Ground-state bootstrap of a Kerr oscillator and one linear mode with one-photon driving

Bosonic modes a and b have, with no cut-off on the number of quanta,
  H = a†²a² + 2a†a + 2b†b − 0.5(b† + b) + (a†b† + ab).
Bound its lowest eigenvalue E₀ on both sides.

Bounds, including derived ones, are rounded outwards (lower ones down, upper ones up). Widths and growth factors come from the printed numbers.

Means are taken in a ground state, averaged over complex conjugation, so they are real. The equations of motion are
  [a, H] = 2a†a² + 2a + b†
  [b, H] = a† + 2b − 0.5
Stationarity, ⟨[O, H]⟩ = 0, gives
  O = a: 2⟨a†a²⟩ + 2⟨a⟩ + ⟨b⟩ = 0
  O = b: ⟨a⟩ + 2⟨b⟩ − 0.5 = 0
  O = a²: 4⟨a†a³⟩ + 6⟨a²⟩ + 2⟨b†a⟩ = 0
  O = a†b: −2⟨a†b†a²⟩ + ⟨a²⟩ − ⟨b²⟩ − 0.5⟨a⟩ = 0
  O = ab: 2⟨a†a²b⟩ + ⟨a†a⟩ + 4⟨ab⟩ + ⟨b†b⟩ − 0.5⟨a⟩ + 1 = 0
No operator lowers the ground energy, so ⟨O†[H, O]⟩ ≥ 0:
  O = a: −2⟨a†²a²⟩ − 2⟨a†a⟩ − ⟨ab⟩ ≥ 0
  O = a†: 2⟨a†²a²⟩ + 6⟨a†a⟩ + ⟨ab⟩ + 2 ≥ 0
  O = b: −⟨ab⟩ − 2⟨b†b⟩ + 0.5⟨b⟩ ≥ 0
  O = b†: ⟨ab⟩ + 2⟨b†b⟩ − 0.5⟨b⟩ + 2 ≥ 0
  O = a†a: −⟨ab⟩ ≥ 0
  O = a†b: 2⟨a†²b†a²b⟩ − ⟨a†a²b⟩ + 4⟨a†b†ab⟩ + ⟨b†ab²⟩ + 0.5⟨a†ab⟩ − 2⟨ab⟩ + 0.5⟨b⟩ ≥ 0

For a short certificate, H equals −0.44 + v†Gv, where the positive pivots of G's Gaussian elimination show that it is a sum of squares:
  v = (a², b, b†, a, a†, 1), G = [1, 0, 0, 0, 0, −0.016; 0, 1.865, 0, −0.005, 0.5, −0.538; 0, 0, 0.135, 0.5, 0.005, 0.038; 0, −0.005, 0.5, 1.865, 0.016, 0.143; 0, 0.5, 0.005, 0.016, 0.135, −0.143; −0.016, −0.538, 0.038, 0.143, −0.143, 0.17], pivots ≈ 1.0, 1.9, 0.14, 0.013, 6.6×10⁻⁴, 0.0038
So E₀ ≥ −0.44.

By themselves, squares O†O with O above weight 2 add nothing, since their leading terms can't cancel. They count in the rows that impose both ⟨O†O⟩ ≥ 0 and ⟨O†[H, O]⟩ ≥ 0. The weights are 1 for a and 2 for b. The table has the least and greatest ⟨H⟩ that the constraints allow, for all O up to a weight, from exactly checked semidefinite duals. The width between them is relative to 0.255, the best upper bound's gain over the best coherent state, whose energy is about −0.166.

constraints | free moments | lower | upper | width | seconds
squares only | 16 | −0.4292 | none | — | 0.01
both, weight 2 | 14 | −0.4292 | −0.407 | 0.087 | 0.04
both, weight 3 | 33 | −0.42200 | −0.4124 | 0.038 | 0.1
both, weight 4 | 60 | −0.421306169 | −0.42130598 | 7.4×10⁻⁷ | 0.6

A trial state with 30 oscillator states a mode gives E₀ ≤ −0.421306134. With constraints left out at weight 3, each bound's distance from the opposite end of the best interval, [−0.421306169, −0.421306134], grows by the factor in brackets:

restriction | lower | upper
O above weight 2 only annihilates | −0.4291 (×11) | −0.407 (×1.6)
O above weight 2 has at most one creation operator | −0.4291 (×11) | −0.407 (×1.6)
no O above weight 2 mixes modes | −0.42218 (×1.3) | −0.408 (×1.5)
⟨O†[H, O]⟩ ≥ 0 only to weight 2, stationarity kept | −0.42218 (×1.3) | −0.407 (×1.6)
⟨O†O⟩ only to weight 2 | −0.4291 (×11) | −0.409 (×1.4)

With ⟨H⟩ at most the trial state's energy, the constraints bound other means, beside uncertified values.

mean of | certified at weight 3 | an optimum with squares only
a†a | [0.0875, 0.0905] | 0.096
b†b | [0.1702, 0.1739] | 0.18
a†²a² | [0.0056, 0.0093] | 0.0033
a† + a | [−0.2924, −0.2868] | −0.29
a†² + a² | [0.0233, 0.0318] | 0.026
a†b + b†a | [−0.0920, −0.0874] | −0.088
a†b† + ab | [−0.6335, −0.6238] | −0.66
a†b†ab | [0.10, 0.24] | not fixed

The best coherent state, rounded to a = −0.2 and b = 0.3, gives E₀ ≤ −0.158. On the Fock states |0, 0⟩, |0, 1⟩, |1, 0⟩, |1, 1⟩, |1, 2⟩,
  H = [0, −0.5, 0, 1, 0; −0.5, 2, 0, 0, √2; 0, 0, 2, −0.5, 0; 1, 0, −0.5, 4, −0.5√2; 0, √2, 0, −0.5√2, 6],
and the vector (1, 0.26, −0.05, −0.25, −0.09) gives E₀ ≤ −0.378. The ratio ⟨a†²a²⟩/⟨a†a⟩² is in [0.68, 1.22], which doesn't decide between bunching and antibunching. The covariance of a†a and b†b is positive, in [0.08, 0.23].